Error bounds on the spatial extent of heptafulvene

Heptafulvene, C₈H₈, is the planar ring C(CH₂)–CH–CH–CH–CH–CH–CH, numbered 1 to 7 in that order, with C8 on C1. The ring atoms lie on a circle in the yz plane, with z pointing from its centre to C1 and numbers increasing from +z towards +y, and outside bonds are radial (120° angles within substituents). Its bonds, and their symmetric copies, are C1–C2 = 1.47, C2–C3 = 1.36, C3–C4 = 1.45, C4–C5 = 1.36, C1–C8 = 1.37 and C–H = 1.09 Å. Ĥ is the Coulomb Hamiltonian of 8 π electrons (48 more are frozen) in 8 orbitals: π₁² π₂² π₃² π₄² of Hartree–Fock (RHF) in cc-pVDZ, and the 4 virtual π combinations closest to the STO-3G space. Its rounded integrals define a finite-basis problem, not the continuum one. Energies are in mEh, with totals counted from E(RHF) = −307.557 Eh. The Fock levels are π₁ −496 (17% on C1), π₂ −404 (25% on C1), π₃ −386 (26% each on C3 and C6), π₄ −257 (30% on C8), π₅ 162 (22% each on C2 and C7), π₆ 204 (34% on C8), π₇ 416 (27% each on C4 and C5) and π₈ 430 (34% on C1). Percentages are uncertified weights of orbitals on atoms and, below, of vectors in excitations i → a of the RHF determinant (only the largest are listed).

ψ is the lowest of 900 ¹A₁ states (in C₂v), and A is the spatial extent, Σr² over the 8 active electrons, about the centre of nuclear charge (in a₀²). Operators are projected on these states. Atomic orbitals are the valence STO-3G functions, projected on the active orbitals and Löwdin-orthogonalized. Enclose ⟨A⟩ in ψ from the means E, a and standard deviations σ, Δ of Ĥ, A in trial states φ: configuration interaction truncated by excitation rank. A sharp floor under the second level may be used. Bounds are rounded outwards. Widths are taken from the printed bounds; other table entries, intermediate steps and diagnostics use unrounded values.

As an exception, ratios quoted in the text come from the printed numbers. Bounds on sin θ and the margin after ± are rounded up, and the worst-case cos θ down.

The one-electron matrix of A has the rounded eigenvalues 8.77, 10.52, 10.59, 14.21, 14.35, 16.97, 17.94, 27.74. Filling the unrounded ones from either end with 4 pairs gives A₋ = 88.1 ≤ A ≤ A₊ = 154.1. Shell by shell, RHF gives 2×13.565 (π₁) + 2×17.135 (π₂) + 2×13.439 (π₃) + 2×19.066 (π₄) ≈ 126.41. The determinant's Δ² = 2×5.24² (π₂ → π₆) + 2×4.27² (π₄ → π₈) + 2×3.73² (π₄ → π₆) + 2×3.17² (π₁ → π₆) + 2×2.82² (π₂ → π₈) + 2×1.98² (π₃ → π₅) + … ≈ 13.0², and its σ² = 272² is 5.6% π₄² → π₆², 4.9% π₃ π₄ → π₅ π₈ and 4.9% π₁ π₄ → π₅ π₇. The second ¹A₁ level (22% π₄ → π₆), rounded down, is β = 171. A verified Cholesky factorization of Ĥ − β plus a rank-one term proves that only ψ lies below it (this step needs the whole matrix, and is not timed below).

Write ψ = φ cos θ + χ sin θ, with χ ⊥ φ. Any admixture of levels above β adds to the spread of φ's energy, so (Temple, Eckart) tan θ ≤ σ/(β − E), which for CISD is 109.4/(171 + 92.5): at worst, sin θ = 0.3835 and cos θ = 0.9235. If B ⪰ 0 has mean b in φ, Cauchy–Schwarz gives ⟨B⟩ ≥ ⟨ψ|B|φ⟩²/b ≥ (b cos θ − Δ sin θ)²/b for a positive bracket (Weinhold). Here a = 125.84 and Δ = 10.88. For B = A − 88.1 the bracket is 37.74×0.9235 − 10.88×0.3835 = 30.68, so ⟨A⟩ ≥ 88.1 + 30.68²/37.74 ≈ 113.0. For B = 154.1 − A the bracket is 28.26×0.9235 − 10.88×0.3835 = 21.93, so ⟨A⟩ ≤ 154.1 − 21.93²/28.26 ≈ 137.1. Without Δ, the bound a ± (A₊ − A₋) sin θ = 125.84 ± 25.4 is 2.1 times as wide.

The same steps for each trial state, with the milliseconds taken to find it, give:
φ | dimension | ms | E | σ | a | Δ | sin θ ≤ | lower | upper
RHF | 1 | <0.1 | 0.0 | 272 | 126.41 | 13.0 | 0.847 | 90.4 | 153.6
CISD | 81 | 0.8 | −92.5 | 109 | 125.84 | 10.9 | 0.384 | 113.0 | 137.1
CISDT | 289 | 7 | −93.4 | 106 | 125.82 | 10.8 | 0.373 | 113.5 | 136.7
CISDTQ | 611 | 33 | −101.5 | 26.3 | 125.69 | 10.4 | 0.0961 | 123.3 | 128.0
CISDTQ5 | 819 | 92 | −101.6 | 23.6 | 125.69 | 10.4 | 0.0865 | 123.6 | 127.7
CISDTQ56 | 891 | 120 | −101.8 | 3.11 | 125.68 | 10.4 | 0.0115 | 125.44 | 125.93

The RHF value, 126.409, is first excluded by CISDTQ56, and that proves that correlation in this space lowers ⟨A⟩ by 0.47 to 0.97 a₀². The width at CISDTQ56 is 67% of 0.726, the distance from RHF's 126.409 to the uncertified true 125.683.

Diagonalization (uncertified) gives E₀ = −101.82 and ⟨A⟩ = 125.683, and locates the slack. For some of the trial states, the table compares the bound on sin θ that an exact E₀ would allow with the true value, and then shows what the error χ is made of and how much it changes ⟨A⟩:
φ | E − E₀ | Eckart's √((E − E₀)/(β − E₀)) | true sin θ | χ | unsigned cosine of χ and (A − a)φ | linear term, sin 2θ ⟨χ, Aφ⟩ | ⟨A⟩ − a
CISD | 9.4 | 0.19 | 0.095 | 71% quadruples | 0.057 | −0.12 | −0.16
CISDT | 8.4 | 0.18 | 0.087 | 84% quadruples | 0.052 | −0.097 | −0.13
CISDTQ | 0.33 | 0.035 | 0.013 | 65% 6-fold excitations | 0.025 | −0.0070 | −0.0082
CISDTQ5 | 0.25 | 0.031 | 0.011 | 93% 6-fold excitations | 0.024 | −0.0055 | −0.0064
CISDTQ56 | 0.0032 | 0.0035 | 0.0010 | 59% 8-fold excitations | 0.0042 | −9.2×10⁻⁵ | −0.00010

At CISDT, the bound on sin θ is 4.3 times the truth: it allows for an error only 273 above E₀, while the root-mean-square excitation is 1220. For CISDT, (A − a)φ is 87% singles and χ mainly quadruples, and taking the two as parallel overstates the linear term 19-fold.

With CISDTQ56's sin θ ≤ 0.0115, other observables are bounded too:
observable | range | RHF | a | Δ | lower | upper
occupation of π₅, the number of electrons in that orbital | [0, 2] | 0 | 0.107 | 0.389 | 0.097 | 0.116
C2–C3 π bond order, ½(u†v + v†u) summed over spin, for their atomic p_x orbitals u and v, averaged over its C₂v images | [−1, 1] | 0.892 | 0.835 | 0.288 | 0.828 | 0.842